Order of two Bloch levels at Γ in a simple cubic lattice with space group Pn3̄n

A particle in the infinite continuum has H = −∇² + V, with

V = C₁ − 0.6 C₂
C₁ = cos 2x + cos 2y + cos 2z
C₂ = sin 4x sin 2y cos z − sin 4x cos y sin 2z + cyclic

Lengths are in units of a/2π and energies of (2πħ/a)²/2m, for a cube of side a. Reciprocal vectors G = (h, j, l) have integer entries, and |G|² = h² + j² + l².

At Bloch vector k = (0, 0, 0), sector A is odd under (x, y, z) → (−x, y + π, z + π), (−z, y + π, −x) and (x + π, −z, −y). Sector B is even under (x + π, −y, z + π), and odd under (−x, y + π, z + π) and (−z, y + π, −x). Bound their lowest levels, E_A and E_B, and Δ = E_B − E_A. “+ cyclic” adds the two images, under x → y → z → x, of all the terms before it in its sum.

Bounds are rounded outwards (lower ones down, upper ones up). Percentages, and bounds on Δ for this V, come from the printed numbers.

Term by term V ≥ −(1×3 + 0.6×6) = −6.6, and subdividing the cell proves V ≥ v = −3.01.

Sector A has symmetrized waves of kinetic energy 1, 3, 5, …, of which twelve are needed.

function | kinetic energy t | mean square
f₁ = sin x + sin y + sin z | 1 | 3/2
f₂ = cos 2x sin y + cos 2x sin z + cyclic | 5 | 3/2
f₃ = sin 3x + sin 3y + sin 3z | 9 | 3/2
f₄ = cos 2x cos 2y sin z + cyclic | 9 | 3/8
f₅ = sin 3x cos 2y + sin 3x cos 2z + cyclic | 13 | 3/2
f₆ = cos 3x sin 2y cos z − cos 3x cos y sin 2z + cyclic | 14 | 3/4
f₇ = cos 4x sin y + cos 4x sin z + cyclic | 17 | 3/2
f₈ = sin 4x cos 3y cos z − sin 4x cos y cos 3z + cyclic | 26 | 3/4
f₉ = cos 5x sin 2y cos z − cos 5x cos y sin 2z + cyclic | 30 | 3/4
f₁₀ = cos 5x cos 3y sin 2z − cos 5x sin 2y cos 3z + cyclic | 38 | 3/4
f₁₁ = cos 5x sin 4y cos z − cos 5x cos y sin 4z + cyclic | 42 | 3/4
f₁₂ = sin 6x cos 3y cos z − sin 6x cos y cos 3z + cyclic | 46 | 3/4

C₁f₁ = −(1/2) f₁ + f₂ + (1/2) f₃
C₂f₁ = (1/2) f₆ − (1/2) f₈ − (1/2) f₉
Vf₁ = −0.5 f₁ + f₂ + 0.5 f₃ − 0.3 f₆ + 0.3 f₈ + 0.3 f₉
C₁f₂ = f₁ − (1/2) f₂ + 2 f₄ + (1/2) f₅ + (1/2) f₇
C₂f₂ = (1/2) f₆ − (3/4) f₈ − (1/4) f₉ + (1/4) f₁₀ − (1/4) f₁₁ − (1/4) f₁₂
Vf₂ = f₁ − 0.5 f₂ + 2 f₄ + 0.5 f₅ − 0.3 f₆ + 0.5 f₇ + 0.45 f₈ + 0.15 f₉ − 0.15 f₁₀ + 0.15 f₁₁ + 0.15 f₁₂

So f₁ has energy θ = 1 − 0.5 = 0.5, and squared couplings (after normalization) w₂ = 1² = 1, w₃ = 0.5² = 0.25, w₆ = 0.3²/2 = 0.045, w₈ = 0.3²/2 = 0.045 and w₉ = 0.3²/2 = 0.045. Orthogonal to f₁ and f₂, H ≥ t + v ≥ 3 − 3.01 = −0.01. So E = −0.011 is a lower bound if the Schur complement of H − E on f₁ and f₂ is nonnegative. Each other function lowers that by at most the product of its couplings over t + v − E, which leaves 3/2 × [[a, b], [b, c]], with
a = 0.511 − 0.25/6.001 − 0.045/11.001 − 0.045/23.001 − 0.045/27.001 ≥ 0.4616
c = 4.511 − 1/6.001 − 0.25/10.001 − 0.045/11.001 − 0.25/14.001 − 0.10125/23.001 − 0.01125/27.001 − 0.01125/35.001 − 0.01125/39.001 − 0.01125/43.001 ≥ 4.2917
|b| = |1 − 0.045/11.001 − 0.0675/23.001 − 0.0225/27.001| ≤ 0.9922
As a > 0 and ac ≥ b², E_A ≥ −0.011. From above, f₁ + u f₂ has energy (0.5 + 2 u + 4.5 u²)/(1 + u²), and u = −0.24 gives E_A ≤ 0.264.

Sector B starts at t = 1, 3, 5, …, of which 22 are needed.

function | t | mean square
g₁ = cos y | 1 | 1/2
g₂ = cos 2x cos y + cos y cos 2z | 5 | 1/2
g₃ = sin 2x sin y cos z − cos x sin y sin 2z | 6 | 1/4
g₄ = cos 2x cos y cos 2z | 9 | 1/8
g₅ = cos 3y | 9 | 1/2
g₆ = cos 2x cos 3y + cos 3y cos 2z | 13 | 1/2
g₇ = sin 2x sin 3y cos z − cos x sin 3y sin 2z | 14 | 1/4
g₈ = cos 4x cos y + cos y cos 4z | 17 | 1/2
g₉ = sin 4x sin y cos z − cos x sin y sin 4z | 18 | 1/4
g₁₀ = sin 4x sin 2z − sin 2x sin 4z | 20 | 1/2
g₁₁ = cos 3x sin 3y sin 2z − sin 2x sin 3y cos 3z | 22 | 1/4
g₁₂ = sin 4x cos 2y sin 2z − sin 2x cos 2y sin 4z | 24 | 1/4
g₁₃ = sin 4x sin 3y cos z − cos x sin 3y sin 4z | 26 | 1/4
g₁₄ = sin 4x sin y cos 3z − cos 3x sin y sin 4z | 26 | 1/4
g₁₅ = sin 2x sin 5y cos z − cos x sin 5y sin 2z | 30 | 1/4
g₁₆ = sin 4x sin 3y cos 3z − cos 3x sin 3y sin 4z | 34 | 1/4
g₁₇ = sin 6x sin y cos z − cos x sin y sin 6z | 38 | 1/4
g₁₈ = cos 3x sin 5y sin 2z − sin 2x sin 5y cos 3z | 38 | 1/4
g₁₉ = sin 6x sin 2z − sin 2x sin 6z | 40 | 1/2
g₂₀ = sin 4x sin 5y cos z − cos x sin 5y sin 4z | 42 | 1/4
g₂₁ = sin 6x cos 2y sin 2z − sin 2x cos 2y sin 6z | 44 | 1/4
g₂₂ = sin 6x sin 3y cos z − cos x sin 3y sin 6z | 46 | 1/4

C₁g₁ = (1/2) g₁ + g₂ + (1/2) g₅
C₂g₁ = −(1/2) g₇ + (1/2) g₉ − (1/2) g₁₀ − (1/2) g₁₂ + (1/2) g₁₃ − (1/2) g₁₅
Vg₁ = 0.5 g₁ + g₂ + 0.5 g₅ + 0.3 g₇ − 0.3 g₉ + 0.3 g₁₀ + 0.3 g₁₂ − 0.3 g₁₃ + 0.3 g₁₅
C₁g₂ = g₁ + (1/2) g₂ + 2 g₄ + (1/2) g₆ + (1/2) g₈
C₂g₂ = (1/4) g₃ + (1/4) g₉ + (1/4) g₁₁ + (1/4) g₁₄ − (1/4) g₁₅ + (1/4) g₁₆ + (1/4) g₁₇ + (1/4) g₁₈ − (1/4) g₁₉ − (1/4) g₂₀ − (1/4) g₂₁ + (1/4) g₂₂
Vg₂ = g₁ + 0.5 g₂ − 0.15 g₃ + 2 g₄ + 0.5 g₆ + 0.5 g₈ − 0.15 g₉ − 0.15 g₁₁ − 0.15 g₁₄ + 0.15 g₁₅ − 0.15 g₁₆ − 0.15 g₁₇ − 0.15 g₁₈ + 0.15 g₁₉ + 0.15 g₂₀ + 0.15 g₂₁ − 0.15 g₂₂

Here θ = 1 + 0.5 = 1.5, and w₂ = 1² = 1, w₅ = 0.5² = 0.25, w₇ = 0.3²/2 = 0.045, w₉ = 0.3²/2 = 0.045, w₁₀ = 0.3² = 0.09, w₁₂ = 0.3²/2 = 0.045, w₁₃ = 0.3²/2 = 0.045 and w₁₅ = 0.3²/2 = 0.045. Keeping g₁ and g₂, with E = −0.02 below 3 − 3.01:
a = 1.52 − 0.25/6.01 − 0.045/11.01 − 0.045/15.01 − 0.09/17.01 − 0.045/21.01 − 0.045/23.01 − 0.045/27.01 ≥ 1.46
c = 5.52 − 0.01125/3.01 − 1/6.01 − 0.25/10.01 − 0.25/14.01 − 0.01125/15.01 − 0.01125/19.01 − 0.01125/23.01 − 0.01125/27.01 − 0.01125/31.01 − 0.0225/35.01 − 0.0225/37.01 − 0.01125/39.01 − 0.01125/41.01 − 0.01125/43.01 ≥ 5.302
|b| = |1 − 0.0225/15.01 − 0.0225/27.01| ≤ 0.998
As a > 0 and ac ≥ b², E_B ≥ −0.02. From above, g₁ + u g₂ has energy (1.5 + 2 u + 5.5 u²)/(1 + u²), and u = −0.24 gives E_B ≤ 1.27.

So far −0.284 ≤ Δ ≤ 1.281, which leaves the order open. Now let P project on a sector's n functions of least kinetic energy, listed above or not. Ritz's upper bound ignores the rest. Schur's lower bound keeps the couplings to them, but lowers V to −3.01 among them. Aronszajn's lowers W = V + 3.01 ≥ 0 to WP(PWP)⁻¹PW, and also bounds the second level, which Temple's inequality needs.

sector | n | Ritz (upper) | Schur | Aronszajn | Temple | (upper − best lower)/splitting | time
A | 1 | 0.50 | −0.05 | −0.02 | no bound | 53% | 4 ms
A | 3 | 0.264 | 0.206 | 0.209 | −0.086 | 5.6% | 4 ms
A | 7 | 0.2281 | 0.2225 | 0.2225 | 0.1489 | 0.57% | 5 ms
A | 17 | 0.2247 | 0.2233 | 0.2233 | 0.1946 | 0.14% | 6 ms
A | 38 | 0.2235271 | 0.2235226 | 0.2235226 | 0.2233309 | 0.00046% | 11 ms
B | 1 | 1.50 | −0.02 | −0.02 | no bound | 154% | 4 ms
B | 4 | 1.264 | 1.182 | 1.185 | 0.714 | 8.0% | 5 ms
B | 9 | 1.227 | 1.204 | 1.205 | 0.941 | 2.2% | 6 ms
B | 20 | 1.221 | 1.207 | 1.207 | 1.020 | 1.4% | 10 ms
B | 44 | 1.2105 | 1.2091 | 1.2091 | 1.1804 | 0.14% | 20 ms
B | 97 | 1.2093197 | 1.2093117 | 1.2093117 | 1.2089586 | 0.00081% | 50 ms

Hence 0.9857846 ≤ Δ ≤ 0.9857971, and A is lower. Among all the levels at this k (uncertified), E_B is shared by bands 8 to 10.

First-order perturbation theory gives Δ = 1. Second order gives 0.5 − 1/4 − 0.25/8 − 0.045/13 − 0.045/25 − 0.045/29 ≈ 0.2119 for A, which is provably too low, by about 1.2% of |Δ|. For B it gives 1.5 − 1/4 − 0.25/8 − 0.045/13 − 0.045/17 − 0.09/19 − 0.045/23 − 0.045/25 − 0.045/29 ≈ 1.2026, which is provably too low, by about 0.68% of |Δ|.

By Hellmann–Feynman, ⟨C⟩ is a level's slope in that term's amplitude. The means in the converged states are uncertified, and the last column is proved.

term | mean in f₁ | in state A | in g₁ | in state B | Δ without the term
C₁ | −1/2 | −1.03 | 1/2 | −0.04 | [−0.00934, −0.00933]
C₂ | 0 | 0.01 | 0 | 0.05 | [0.996, 0.997]

Removing C₁ reverses the order.